The spatial extent of cis-diphosphene from energy bounds alone

cis-Diphosphene, HPPH, is a chain H–P–P–H with dihedral angle τ (0° is cis), with its middle bond along z, lying in the yz plane when planar. It has P–H = 1.43 Å, P–P = 2.05 Å, ∠HPP = 100° and τ = 0°. Ĥ is the Coulomb Hamiltonian of 10 electrons (22 more are frozen) in 9 orbitals: 5b₂² 6a₁² 6b₂² 7a₁² 2b₁² of Hartree–Fock (RHF) in cc-pVDZ, and the 4 virtual combinations closest to the STO-3G space. Its rounded integrals define a finite-basis problem, not the continuum one. Energies are in mEh, with totals counted from E(RHF) = −682.607 Eh. The Fock levels are 5b₂ −715 (70% on P), 6a₁ −546 (60% on P), 6b₂ −400 (72% on P), 7a₁ −394 (100% on P), 2b₁ −350 (100% on P), 2a₂ 104 (100% on P), 8a₁ 365 (52% on P), 7b₂ 373 (99% on P) and 8b₂ 484 (59% on P). Percentages are uncertified weights of orbitals on sets of like atoms and, below, of vectors in excitations i → a of the RHF determinant (only the largest are listed).

ψ is the lowest of 1402 ¹A₁ states (in C₂v), and A is the spatial extent, Σr² over the 10 active electrons, about the centre of nuclear charge (in a₀²). Operators are projected on these states. Enclose ⟨A⟩ in ψ from the concavity of the lowest energy of Ĥ + λA, using a sharp floor under the second level and these trial states, found anew at each λ in fixed orbitals: configuration interaction truncated by excitation rank. Bounds are rounded outwards. Widths are taken from the printed bounds; other table entries, intermediate steps and diagnostics use unrounded values.

As exceptions, the worked example's bounds on ⟨A⟩, its δ, each λ* and ratios quoted in the text come from the printed numbers. The Ritz bound U is rounded up, and Temple's L down.

Shell by shell, RHF gives 2×10.982 (5b₂) + 2×9.948 (6a₁) + 2×12.486 (6b₂) + 2×11.351 (7a₁) + 2×9.003 (2b₁) ≈ 107.54. A's spectrum lies between A₋ = 74.6 and A₊ = 124.9. With ψ as a trial state, the lowest ¹A₁ level of Ĥ + λ(A − 107.5) obeys E₀(λ) ≤ E₀(0) + λ(⟨A⟩ − 107.5). So ⟨A⟩ is enclosed by a Ritz bound U ≥ E₀(0) and Temple's L = E − σ²/(β − E) ≤ E₀(±λ), where E and σ are a trial state's mean energy and spread. β is the second level (at λ = 0, 63% 7a₁² → 2a₂²) rounded down, and is proved by an untimed Cholesky factorization after lifting the lowest state. λ is in mEh per a₀².

CISDT (286 functions) has U = −70.1. At λ = 10, L = −81.12 − 83.721²/(281 + 81.12) ≈ −100.5, so ⟨A⟩ ≥ 107.5 + (−100.5 + 70.1)/10 ≈ 104.4. At λ = −20, L = −95.91 − 68.359²/(381 + 95.91) ≈ −105.8, so ⟨A⟩ ≤ 107.5 + (−70.1 + 105.8)/20 ≈ 109.3.
λ | E | σ | β | L | ⟨A⟩
−100 | −684.4 | 131 | −79 | −712.6 | ≤ 114.0
−50 | −237.1 | 67.1 | 293 | −245.6 | ≤ 111.1
−20 | −95.9 | 68.4 | 381 | −105.8 | ≤ 109.3
−10 | −75.5 | 75.6 | 381 | −88.0 | ≤ 109.3
−5 | −70.8 | 78.8 | 374 | −84.8 | ≤ 110.5
0 | −70.1 | 81.3 | 352 | −85.8 | –
2 | −71.0 | 82.0 | 340 | −87.4 | ≥ 98.8
5 | −73.5 | 82.9 | 319 | −91.1 | ≥ 103.3
10 | −81.1 | 83.7 | 281 | −100.5 | ≥ 104.4
20 | −109.4 | 83.6 | 193 | −132.6 | ≥ 104.3
50 | −304.5 | 101 | −168 | −378.7 | ≥ 101.3

Summed over excited states, the uncertified curvature −E₀″(0) is χ = 2×1.82²/472 (78% 6b₂ → 7b₂) + 2×4.10²/681 (58% 6a₁ → 8a₁) + 2×2.42²/796 (23% 6a₁ 2b₁ → 2a₂ 7b₂) + 2×2.49²/884 (25% 6a₁ 2b₁ → 2a₂ 8b₂) + … ≈ 0.161. If the uncertainty δ = U − L(0) = 15.7 and χ stayed constant, ±λ would give a width of 2δ/λ + χλ, which is least, 4.5, at λ* = √(31.4/0.161) ≈ 14. Of the actual 4.9, rounding aside, about 49% comes from curvature, 40% from the errors of L and the rest from the error of U. Upper bounds E cannot replace L: doing so at λ = ±0.2 would claim [107.219, 107.251], and miss the true 107.191.

For each trial space, trying round λ in a range set by λ*, the excitation gap and A's spread, and with the width in units of 0.347, the distance from RHF's 107.538 to the uncertified true 107.191:
trial | dimension | ms each | δ | λ* | best λ tried | lower | upper | width
RHF | 1 | <0.1 | 220 | 52 | ±20 | 79 | 122 | 120
CISD | 72 | 0.8 | 18 | 15 | ±10 | 103.9 | 110.0 | 18
CISDT | 286 | 6 | 16 | 14 | 10, −20 | 104.4 | 109.3 | 14
CISDTQ | 734 | 42 | 0.57 | 2.7 | ±2 | 106.74 | 107.64 | 2.6
CISDTQ5 | 1138 | 160 | 0.36 | 2.1 | ±2 | 106.83 | 107.53 | 2.0
CISDTQ56 | 1351 | 240 | 0.0044 | 0.23 | ±0.2 | 107.153 | 107.230 | 0.22

From CISDT to CISDTQ56, δ shrinks 3600-fold and the width 64-fold. The RHF value, 107.5384, is first excluded by CISDTQ5, and CISDTQ56 proves that correlation in this space lowers ⟨A⟩ by 0.308 to 0.386 a₀². Of the uncertified shift, −0.347, changes of occupation (chiefly 6a₁ −0.023, 2b₁ −0.075, 2a₂ +0.082, 8a₁ +0.026 and 7b₂ +0.026) supply −0.203. The other −0.144 is off-diagonal, A_pq times the density matrix, with its largest terms from 6b₂–8b₂ (2×2.27×0.0222 ≈ 0.10), 5b₂–8b₂ (2×2.86×(−0.0162) ≈ −0.093) and 5b₂–7b₂ (2×2.71×(−0.0161) ≈ −0.087).

Varying P–P, with new orbitals but λ kept near its best value above, CISDTQ56 gives:
P–P | RHF value | β − U | δ | λ | lower | upper
1.80 Å | 98.8 | 438 | 0.0019 | ±0.2 | 98.565 | 98.610
2.05 Å | 107.54 | 426 | 0.0044 | ±0.2 | 107.153 | 107.230
2.40 Å | 120.65 | 312 | 0.017 | ±0.5 | 119.94 | 120.13
2.80 Å | 137.98 | 217 | 0.065 | ±0.5 | 136.77 | 137.19
3.30 Å | 164.14 | 149 | 0.21 | ±1 | 162.16 | 163.05

So ⟨A⟩ rises at each step from 1.80 Å to 3.30 Å.